A two-dimensional donor in a disc with a magnetic field and a Robin wall: local-energy bounds

In effective atomic units, H = ½(−i∇ + A)² − 1/r acts in the 2D continuum region r < 1.5, with ∂ψ/∂r = −0.25ψ at r = 1.5. The vector potential A_φ = ½r describes a uniform field B = 1. States go as e^(imφ). Bound E, the lowest level with m = 0, from both sides. Levels are counted within that sector.

Bounds are rounded outwards (lower ones down, upper ones up). Gaps come from the printed numbers.

Here ½(m/r + A_φ)² = 0.125r².

Put r = 1.5x and write the radial function as f(x). On 0 < x < 1,
  Hf = [−64x f″ − 64f′ − (192 − 81x³)f]/(288x).
The boundary condition is f′(1) = −(3/8)f(1). If f > 0 inside, E lies between the extremes of the local energy e = Hf/f (Barta). For e to stay finite, f needs f′(0) = −3f(0) (the cusp).

For f = a₀ + a₁x + a₂x² that means 3a₀ + a₁ = 0 and 3a₀ + 11a₁ + 19a₂ = 0, so f = 19 − 57x + 30x². It has a zero between 0 and 1/2, since f(1/2) = −2, and gives no bound.

Degree 4 allows:
  f = 82 − 246x + 333x² − 221x³ + 60x⁴,
  f′ = −246 + 666x − 663x² + 240x³,
  f″ = 666 − 1326x + 720x²,
  288x·Hf = −38016x + 63360x² − 12366x³ − 31446x⁴ + 26973x⁵ − 17901x⁶ + 4860x⁷,
  e = (−4224 + 7040x − 1374x² − 3494x³ + 2997x⁴ − 1989x⁵ + 540x⁶)/(2624 − 7872x + 10656x² − 7072x³ + 1920x⁴).
Expand both polynomials in x^j(1 − x)^(6 − j):
j | numerator | denominator | ratio
0 | −4224 | 2624 | −1.61
1 | −18304 | 7872 | −2.33
2 | −29534 | 10656 | −2.77
3 | −23070 | 9312 | −2.48
4 | −8689 | 5280 | −1.65
5 | −2117 | 1632 | −1.30
6 | −504 | 256 | −1.97
The denominators are positive, so f has no other zero and e is a weighted mean of the ratios. Rows 2 and 5, rounded outwards, prove −2.78 ≤ E ≤ −1.29. Subdivision sharpens that to −2.32 ≤ E ≤ −1.60, with e least near x = 0.44.

Degree 5 does better:
  f = 86 − 258x + 375x² − 315x³ + 150x⁴ − 30x⁵,
  f′ = −258 + 750x − 945x² + 600x³ − 150x⁴,
  f″ = 750 − 1890x + 1800x² − 600x³,
  288x·Hf = −46464x + 109440x² − 86154x³ − 1698x⁴ + 36135x⁵ − 25515x⁶ + 12150x⁷ − 2430x⁸,
  e = (−15488 + 36480x − 28718x² − 566x³ + 12045x⁴ − 8505x⁵ + 4050x⁶ − 810x⁷)/(8256 − 24768x + 36000x² − 30240x³ + 14400x⁴ − 2880x⁵).
Expand both polynomials in x^j(1 − x)^(7 − j):
j | numerator | denominator | ratio
0 | −15488 | 8256 | −1.876
1 | −71936 | 33024 | −2.178
2 | −135086 | 60768 | −2.223
3 | −139036 | 67200 | −2.069
4 | −89879 | 47040 | −1.911
5 | −40994 | 20736 | −1.977
6 | −12215 | 5664 | −2.157
7 | −1512 | 768 | −1.969
Rows 2 and 0, rounded outwards, prove −2.223 ≤ E ≤ −1.875. Subdivision sharpens that to −2.109 ≤ E ≤ −1.875, with e least near x = 0.36.

The next level in the sector is Δ ≈ 2.92 higher. Polynomials fitted to flatten e about a numerical solution's energy, checked exactly, give:
degree | lower | upper | gap/Δ | seconds
4 | −2.29 | −1.64 | 0.22 | 0.007
6 | −2.059 | −2.040 | 0.0065 | 0.01
8 | −2.05101 | −2.05068 | 1.1e-4 | 0.01
10 | −2.0508528 | −2.0508491 | 1.3e-6 | 0.02
13 | −2.0508509489 | −2.0508509457 | 1.1e-9 | 0.03

At E ≈ −2.051 the eigenfunction's series begins 1 − 3x + 4.56x² − 4.60x³ + 3.57x⁴ − 2.28x⁵, and f/86 begins 1 − 3x + 4.36x² − 3.66x³ + 1.74x⁴ − 0.349x⁵. The printed f of degree 5 has ⟨r⟩ ≈ 0.5244, against 0.5249 for the eigenfunction (both uncertified). Its bounds are 0.080 Δ apart, while its mean energy is only 5.2e-5 Δ above E (from unrounded values).

Local-energy bounds on the same level as the outer wall moves:
outer wall's r | lower | upper
1.05 | −2.3634 | −2.3633
1.35 | −2.1146 | −2.1145
1.5 | −2.0509 | −2.0508
1.95 | −1.9730 | −1.9729
Enlarging the cavity from 1.05 to 1.35 raises the level, which couldn't happen with ψ = 0 on that wall.